A lower bound worked in full for SbH₂⁻, (4e, 4o)

The model geometry is C2v, with these bond lengths in Å: each Sb–H 1.74. Angle: H1–Sb–H2 90°. H is the Coulomb Hamiltonian of 4 electrons in the 4 natural orbitals of a ¹A₁ CASSCF/def2-TZVP (core potential on Sb) solution, with 11 inner orbitals (5 a₁, 1 a₂, 3 b₁, 2 b₂) kept full.

Orbitals (C2v labels; main atomic weights):
1 (a₁): σ(Sb–H); Sb 5p 51%, H 1s 48%
2 (b₂): σ(Sb–H); H 1s 59%, Sb 5p 40%
3 (b₂): σ*(Sb–H); Sb 5p 56%, H 1s 40%
4 (a₁): σ*(Sb–H); H 1s 44%, Sb 5p 39%

With E_pq = Σ_σ a†_pσ a_qσ, and leaving out the constant energy of the nuclei and inner orbitals, H = Σ h_pq E_pq + ½ Σ (pq|rs)(E_pq E_rs − δ_qr E_ps). The integrals below, rounded to whole millihartrees (mEh), define this finite model, whose lower bounds say nothing about the continuum. Those not related to them by permutation symmetry are zero.
h₁₁ = −1190, h₂₂ = −1199, h₃₃ = −704, h₄₄ = −722, h₁₄ = −55, h₂₃ = 91
(11|11) = 356, (22|22) = 373, (33|33) = 356, (44|44) = 400, (11|22) = 353, (11|33) = 333, (11|44) = 367, (22|33) = 351, (22|44) = 370, (33|44) = 356
(12|12) = 110, (13|13) = 56, (14|14) = 69, (23|23) = 76, (24|24) = 74, (34|34) = 102
(11|14) = 30, (11|23) = −52, (12|13) = −67, (12|24) = 76, (12|34) = −99, (13|24) = −62, (13|34) = 69, (14|22) = 51, (14|23) = −59, (14|33) = 43, (14|44) = 47, (22|23) = −52, (23|33) = −36, (23|44) = −68, (24|34) = −79

Enclose its lowest singlet energy E by a trial state and a certificate short enough to check.

Energy bounds are rounded outwards (lower ones down, upper ones up), and floors on eigenvalues and the certificate's constant are rounded down. Gaps come from the printed energies.

The determinant Φ with occupations |2200⟩ has E₀ = 2h₁₁ + 2h₂₂ + (11|11) + (22|22) + 4(11|22) − 2(12|12) = −2857. These orthogonal functions have its spin:
E₃₂²Φ/2, with coupling to Φ (23|23) = 76, lies −2h₂₂ + 2h₃₃ − (22|22) + (33|33) − 4(11|22) + 4(11|33) + 2(12|12) − 2(13|13) = 1001 above it
E₃₁E₄₂Φ, with squared norm 4 and coupling to Φ 4(13|24) − 2(14|23) = −130
E₄₁²Φ/2, with coupling to Φ (14|14) = 69
E₄₂²Φ/2, with coupling to Φ (24|24) = 74
E₃₁²Φ/2, with coupling to Φ (13|13) = 56
On Φ and these, H − E₀ has the lower triangle [0; 76, 1001; −130, 316, 4494; 69, 0, 316, 1120; 74, 102, −50, 110, 1119; 56, 110, −50, 102, 0, 1032]. The coefficients 1, −0.08, 0.04, −0.06, −0.05, −0.04 give E ≤ −2857 − 21.1521/1.0205 ≤ −2877.72. Full CI, which is numerically exact, gives E ≤ −2890.646, so the correlation energy E₀ − E is 33.646 mEh.

On 4 electrons, H is a sum over pairs of K = (h + h′)/3 + v, where h and h′ act on the pair's two electrons and v is their repulsion. A singlet has on average 3 singlet and 3 triplet pairs. Each costs at least K's lowest eigenvalue for its spin (the D condition). The normalized pair 11 has 2×(−1190)/3 + 356 = −437.3, and 12 has (−1190 − 1199)/3 + 353 ± 110. Here are K's blocks, as rounded lower triangles, each with a floor on its eigenvalues that was proved by exact elimination.
Singlet 11, 14, 22, 23, 33, 44: [−437.3; 16.5, −201.3; 110.0, 107.5, −426.3; −94.8, −161.0, −30.6, −207.3; 56.0, 97.6, 76.0, −8.0, −113.3; 69.0, 40.5, 74.0, −111.7, 102.0, −81.3] ≥ −572.7
Singlet 12, 13, 24, 34: [−333.3; −88.7, −242.3; 108.7, −158.0, −196.3; −121.0, 93.7, −116.7, −17.3] ≥ −402.3
Triplet 12, 13, 24, 34: [−553.3; 45.3, −354.3; 43.3, −40.0, −344.3; −3.0, 44.3, 41.3, −221.3] ≥ −576.1
Triplet 14, 23: [−339.3; −37.0, −359.3] ≥ −387.7
So E ≥ −3×572.7 − 3×576.1 = −3446.4, a gap of 1652% of the correlation energy.

Holes give the Q condition. The full shell has the Fock elements F₁₁ = −1190 + 356 + 2×353 − 110 + 2×333 − 56 + 2×367 − 69 = 1037, F₂₂ = −1199 + 373 + 2×353 − 110 + 2×351 − 76 + 2×370 − 74 = 1062, F₃₃ = −704 + 356 + 2×333 − 56 + 2×351 − 76 + 2×356 − 102 = 1498, F₄₄ = −722 + 400 + 2×367 − 69 + 2×370 − 74 + 2×356 − 102 = 1619, F₁₄ = 65 and F₂₃ = −91, and the energy tr(h + F) = 1401. Its 4 holes have −F for h and the same repulsion, and form 3 singlet and 3 triplet pairs.
Singlet 11, 14, 22, 23, 33, 44: [−335.3; 11.8, −449.3; 110.0, 107.5, −335.0; −94.8, −161.0, −30.6, −426.3; 56.0, 97.6, 76.0, −8.0, −642.7; 69.0, 35.8, 74.0, −111.7, 102.0, −679.3] ≥ −801.3
Singlet 12, 13, 24, 34: [−236.7; −88.7, −456.0; 105.3, −158.0, −449.7; −121.0, 90.3, −116.7, −581.0] ≥ −657.1
Triplet 12, 13, 24, 34: [−456.7; 45.3, −568.0; 46.7, −40.0, −597.7; −3.0, 47.7, 41.3, −785.0] ≥ −808.3
Triplet 14, 23: [−587.3; −37.0, −578.3] ≥ −620.2
So E ≥ 1401 − 3×801.3 − 3×808.3 = −3427.8, a gap of 1596%.

Subtracting squares first does better. Let γ_pq = ⟨E_pq⟩ and Γ_pq,rs = Σ_στ ⟨a†_pσ a†_qτ a_sτ a_rσ⟩ = Γ_qp,sr = Γ_rs,pq in a real state, so that ⟨H⟩ = Σ h_pq γ_pq + ½ Σ (pr|qs) Γ_pq,rs. ‖B‖² is ⟨B†B⟩ summed over any spin components, P†_pq = a†_p↑a†_q↓ + a†_q↑a†_p↓ (one term if p = q), and σ_pq = a†_p σ a_q with Pauli's matrices.
s₁ = ‖P†₁₂ + 0.38P†₂₄ − 0.36P†₁₃ − 0.14P†₃₄‖² = 2.5872 − 1.1296γ₁₁ − 1.1444γ₂₂ − 0.1492γ₃₃ − 0.164γ₄₄ − 0.8608γ₁₄ + 0.8264γ₂₃ + Γ₁₂,₁₂ + Γ₁₂,₂₁ + 0.1296Γ₁₃,₁₃ + 0.1296Γ₁₃,₃₁ + 0.1444Γ₂₄,₂₄ + 0.1444Γ₂₄,₄₂ + 0.0196Γ₃₄,₃₄ + 0.0196Γ₃₄,₄₃ − 0.72Γ₁₂,₁₃ + 0.76Γ₁₂,₂₄ − 0.72Γ₁₂,₃₁ − 0.28Γ₁₂,₃₄ + 0.76Γ₁₂,₄₂ − 0.28Γ₁₂,₄₃ − 0.2736Γ₁₃,₂₄ + 0.1008Γ₁₃,₃₄ − 0.2736Γ₁₃,₄₂ + 0.1008Γ₁₃,₄₃ − 0.1064Γ₂₄,₃₄ − 0.1064Γ₂₄,₄₃
s₂ = ‖P†₂₂ + 0.9P†₁₁ + 0.15P†₄₄ + 0.13P†₃₃‖² = 1.8494 − 0.81γ₁₁ − γ₂₂ − 0.0169γ₃₃ − 0.0225γ₄₄ + 0.405Γ₁₁,₁₁ + 0.5Γ₂₂,₂₂ + 0.00845Γ₃₃,₃₃ + 0.01125Γ₄₄,₄₄ + 0.9Γ₁₁,₂₂ + 0.117Γ₁₁,₃₃ + 0.135Γ₁₁,₄₄ + 0.13Γ₂₂,₃₃ + 0.15Γ₂₂,₄₄ + 0.0195Γ₃₃,₄₄
s₃ = ‖P†₁₄ − 0.89P†₂₃ + 0.81P†₂₂ + 0.09P†₃₃‖² = 4.2484 − γ₁₁ − 1.4482γ₂₂ − 0.8002γ₃₃ − γ₄₄ + 1.602γ₂₃ + Γ₁₄,₁₄ + Γ₁₄,₄₁ + 0.32805Γ₂₂,₂₂ + 0.7921Γ₂₃,₂₃ + 0.7921Γ₂₃,₃₂ + 0.00405Γ₃₃,₃₃ + 1.62Γ₁₄,₂₂ − 1.78Γ₁₄,₂₃ − 1.78Γ₁₄,₃₂ + 0.18Γ₁₄,₃₃ − 1.4418Γ₂₂,₂₃ + 0.0729Γ₂₂,₃₃ − 0.1602Γ₂₃,₃₃
s₄ = ‖P†₂₃ − 0.92P†₁₁ − 0.8P†₁₄ − 0.08P†₄₄‖² = 4.1328 − 1.4864γ₁₁ − γ₂₂ − γ₃₃ − 0.6464γ₄₄ − 1.6γ₁₄ + 0.4232Γ₁₁,₁₁ + 0.64Γ₁₄,₁₄ + 0.64Γ₁₄,₄₁ + Γ₂₃,₂₃ + Γ₂₃,₃₂ + 0.0032Γ₄₄,₄₄ + 1.472Γ₁₁,₁₄ − 1.84Γ₁₁,₂₃ + 0.0736Γ₁₁,₄₄ − 1.6Γ₁₄,₂₃ − 1.6Γ₁₄,₃₂ + 0.128Γ₁₄,₄₄ − 0.16Γ₂₃,₄₄
s₅ = ‖σ₃₄ + 0.9σ₄₃ − 0.82σ₂₁ − 0.78σ₁₂‖² = 2.0172γ₁₁ + 1.8252γ₂₂ + 2.43γ₃₃ + 3γ₄₄ − 2.5616Γ₁₂,₁₂ − 1.2808Γ₁₂,₂₁ − 3.62Γ₃₄,₃₄ − 1.81Γ₃₄,₄₃ − 3.8376Γ₁₁,₂₂ + 3.044Γ₁₃,₂₄ + 6.088Γ₁₃,₄₂ + 3.036Γ₁₄,₂₃ + 6.072Γ₁₄,₃₂ − 5.4Γ₃₃,₄₄
s₆ = ‖P†₁₃ − 0.8P†₂₄ + 0.65P†₁₂ − 0.06P†₃₄‖² = 4.1322 − 1.4225γ₁₁ − 1.0625γ₂₂ − 1.0036γ₃₃ − 0.6436γ₄₄ + 1.16γ₁₄ − 1.396γ₂₃ + 0.4225Γ₁₂,₁₂ + 0.4225Γ₁₂,₂₁ + Γ₁₃,₁₃ + Γ₁₃,₃₁ + 0.64Γ₂₄,₂₄ + 0.64Γ₂₄,₄₂ + 0.0036Γ₃₄,₃₄ + 0.0036Γ₃₄,₄₃ + 1.3Γ₁₂,₁₃ − 1.04Γ₁₂,₂₄ + 1.3Γ₁₂,₃₁ − 0.078Γ₁₂,₃₄ − 1.04Γ₁₂,₄₂ − 0.078Γ₁₂,₄₃ − 1.6Γ₁₃,₂₄ − 0.12Γ₁₃,₃₄ − 1.6Γ₁₃,₄₂ − 0.12Γ₁₃,₄₃ + 0.096Γ₂₄,₃₄ + 0.096Γ₂₄,₄₃
s₇ = ‖σ₂₃ − 0.79σ₁₄ − 0.13σ₃₂ + 0.12σ₄₁‖² = 0.0432γ₁₁ + 0.0507γ₂₂ + 3γ₃₃ + 1.8723γ₄₄ − 1.277Γ₁₄,₁₄ − 0.6385Γ₁₄,₄₁ − 2.0338Γ₂₃,₂₃ − 1.0169Γ₂₃,₃₂ + 0.5688Γ₁₁,₄₄ − 0.8908Γ₁₂,₃₄ − 0.4454Γ₁₂,₄₃ + 3.2224Γ₁₃,₂₄ + 1.6112Γ₁₃,₄₂ + 0.78Γ₂₂,₃₃
s₈ = ‖E₁₃ − 0.37E₂₄ − 0.09E₄₂ + 0.07E₃₁‖² = 0.0049γ₁₁ + 0.0081γ₂₂ + γ₃₃ + 0.1369γ₄₄ + 1.0049Γ₁₃,₃₁ + 0.145Γ₂₄,₄₂ + 0.14Γ₁₁,₃₃ − 0.2318Γ₁₂,₃₄ − 0.7526Γ₁₄,₃₂ + 0.0666Γ₂₂,₄₄

In ⟨H⟩ − 212.8s₁ − 221.4s₂ − 79s₃ − 65s₄ − 24.5s₅ − 22.4s₆ − 6s₇ − 12s₈, these coefficients change:
constant: −2.5872×212.8 − 1.8494×221.4 − 4.2484×79 − 4.1328×65 − 4.1322×22.4 ≥ −1656.84
γ₁₁: −1190 + 1.1296×212.8 + 0.81×221.4 + 79 + 1.4864×65 − 2.0172×24.5 + 1.4225×22.4 − 0.0432×6 − 0.0049×12 ≈ −612.55
γ₂₂: −1199 + 1.1444×212.8 + 221.4 + 1.4482×79 + 65 − 1.8252×24.5 + 1.0625×22.4 − 0.0507×6 − 0.0081×12 ≈ −575.98
γ₃₃: −704 + 0.1492×212.8 + 0.0169×221.4 + 0.8002×79 + 65 − 2.43×24.5 + 1.0036×22.4 − 3×6 − 12 ≈ −607.35
γ₄₄: −722 + 0.164×212.8 + 0.0225×221.4 + 79 + 0.6464×65 − 3×24.5 + 0.6436×22.4 − 1.8723×6 − 0.1369×12 ≈ −633.06
γ₁₄: −110 + 0.8608×212.8 + 1.6×65 − 1.16×22.4 ≈ 151.19
γ₂₃: 182 − 0.8264×212.8 − 1.602×79 + 1.396×22.4 ≈ −89.15
Γ₁₁,₁₁: 178 − 0.405×221.4 − 0.4232×65 ≈ 60.83
Γ₁₂,₁₂: 353 − 212.8 + 2.5616×24.5 − 0.4225×22.4 ≈ 193.5
Γ₁₂,₂₁: 110 − 212.8 + 1.2808×24.5 − 0.4225×22.4 ≈ −80.88
Γ₁₃,₁₃: 333 − 0.1296×212.8 − 22.4 ≈ 283.02
Γ₁₃,₃₁: 56 − 0.1296×212.8 − 22.4 − 1.0049×12 ≈ −6.04
Γ₁₄,₁₄: 367 − 79 − 0.64×65 + 1.277×6 ≈ 254.06
Γ₁₄,₄₁: 69 − 79 − 0.64×65 + 0.6385×6 ≈ −47.77
Γ₂₂,₂₂: 186.5 − 0.5×221.4 − 0.32805×79 ≈ 49.88
Γ₂₃,₂₃: 351 − 0.7921×79 − 65 + 2.0338×6 ≈ 235.63
Γ₂₃,₃₂: 76 − 0.7921×79 − 65 + 1.0169×6 ≈ −45.47
Γ₂₄,₂₄: 370 − 0.1444×212.8 − 0.64×22.4 ≈ 324.94
Γ₂₄,₄₂: 74 − 0.1444×212.8 − 0.64×22.4 − 0.145×12 ≈ 27.2
Γ₃₃,₃₃: 178 − 0.00845×221.4 − 0.00405×79 ≈ 175.81
Γ₃₄,₃₄: 356 − 0.0196×212.8 + 3.62×24.5 − 0.0036×22.4 ≈ 440.44
Γ₃₄,₄₃: 102 − 0.0196×212.8 + 1.81×24.5 − 0.0036×22.4 ≈ 142.09
Γ₄₄,₄₄: 200 − 0.01125×221.4 − 0.0032×65 ≈ 197.3
Γ₁₁,₁₄: 60 − 1.472×65 = −35.68
Γ₁₁,₂₂: 110 − 0.9×221.4 + 3.8376×24.5 ≈ 4.76
Γ₁₁,₂₃: −134 + 1.84×65 = −14.4
Γ₁₁,₃₃: 56 − 0.117×221.4 − 0.14×12 ≈ 28.42
Γ₁₁,₄₄: 69 − 0.135×221.4 − 0.0736×65 − 0.5688×6 ≈ 30.91
Γ₁₂,₁₃: −104 + 0.72×212.8 − 1.3×22.4 ≈ 20.1
Γ₁₂,₂₄: 152 − 0.76×212.8 + 1.04×22.4 ≈ 13.57
Γ₁₂,₃₁: −134 + 0.72×212.8 − 1.3×22.4 ≈ −9.9
Γ₁₂,₃₄: −124 + 0.28×212.8 + 0.078×22.4 + 0.8908×6 + 0.2318×12 ≈ −54.54
Γ₁₂,₄₂: 102 − 0.76×212.8 + 1.04×22.4 ≈ −36.43
Γ₁₂,₄₃: −118 + 0.28×212.8 + 0.078×22.4 + 0.4454×6 ≈ −54
Γ₁₃,₂₄: −198 + 0.2736×212.8 − 3.044×24.5 + 1.6×22.4 − 3.2224×6 ≈ −197.85
Γ₁₃,₃₄: 138 − 0.1008×212.8 + 0.12×22.4 ≈ 119.24
Γ₁₃,₄₂: −118 + 0.2736×212.8 − 6.088×24.5 + 1.6×22.4 − 1.6112×6 ≈ −182.76
Γ₁₃,₄₃: 86 − 0.1008×212.8 + 0.12×22.4 ≈ 67.24
Γ₁₄,₂₂: 152 − 1.62×79 = 24.02
Γ₁₄,₂₃: −198 + 1.78×79 + 1.6×65 − 3.036×24.5 ≈ −27.76
Γ₁₄,₃₂: −124 + 1.78×79 + 1.6×65 − 6.072×24.5 + 0.7526×12 ≈ −19.11
Γ₁₄,₃₃: 138 − 0.18×79 = 123.78
Γ₁₄,₄₄: 94 − 0.128×65 = 85.68
Γ₂₂,₂₃: −104 + 1.4418×79 ≈ 9.9
Γ₂₂,₃₃: 76 − 0.13×221.4 − 0.0729×79 − 0.78×6 ≈ 36.78
Γ₂₂,₄₄: 74 − 0.15×221.4 − 0.0666×12 ≈ 39.99
Γ₂₃,₃₃: −72 + 0.1602×79 ≈ −59.34
Γ₂₃,₄₄: −158 + 0.16×65 = −147.6
Γ₂₄,₃₄: −136 + 0.1064×212.8 − 0.096×22.4 ≈ −115.51
Γ₂₄,₄₃: −158 + 0.1064×212.8 − 0.096×22.4 ≈ −137.51
Γ₃₃,₄₄: 102 − 0.0195×221.4 + 5.4×24.5 ≈ 229.98
Sharing each, unrounded, among its equal moments gives new integrals, and a new K.
Singlet 11, 14, 22, 23, 33, 44: [−286.71; 10.41, −208.91; 4.76, 16.98, −284.22; −10.18, −23.44, −14.01, −204.29; 28.42, 87.53, 36.78, −62.97, −53.28; 30.91, 96.22, 39.99, −104.37, 229.98, −27.44] ≥ −290.56
Singlet 12, 13, 24, 34: [−283.57; −9.76, −129.65; 13.77, −190.31, −50.88; −54.27, 118.44, −141.37, 169.06] ≥ −290.42
Triplet 12, 13, 24, 34: [−121.80; 0.14, −117.57; −0.20, −7.54, −105.28; −0.27, 0.80, −3.86, −115.13] ≥ −121.82
Triplet 14, 23: [−113.37; −4.32, −113.34] ≥ −117.69
So E ≥ −1656.84 − 3×290.56 − 3×121.82 = −2893.98, a gap of 9.9%, and with the short trial state −2893.98 ≤ E ≤ −2877.72.

What each square buys, with the weights optimized afresh each time:
square | E ≥ with those up to it | E ≥ with all but it
s₁ | −3182 | −3186
s₂ | −3019.9 | −3112
s₃ | −2985.8 | −2973.9
s₄ | −2932.5 | −2956.2
s₅ | −2904.4 | −2928.3
s₆ | −2895.9 | −2902.9
s₇ | −2894.8 | −2895.5
s₈ | −2893.7 | −2894.8

A semidefinite program over all squares of aa, a†a† and a†a (DQG) certifies −2890.983 (a gap of 1.0%, in 0.03 s). Adding T1 and T2′, the sums of two squares of cubic operators whose three-electron terms cancel, gives −2890.647 (exact but for rounding).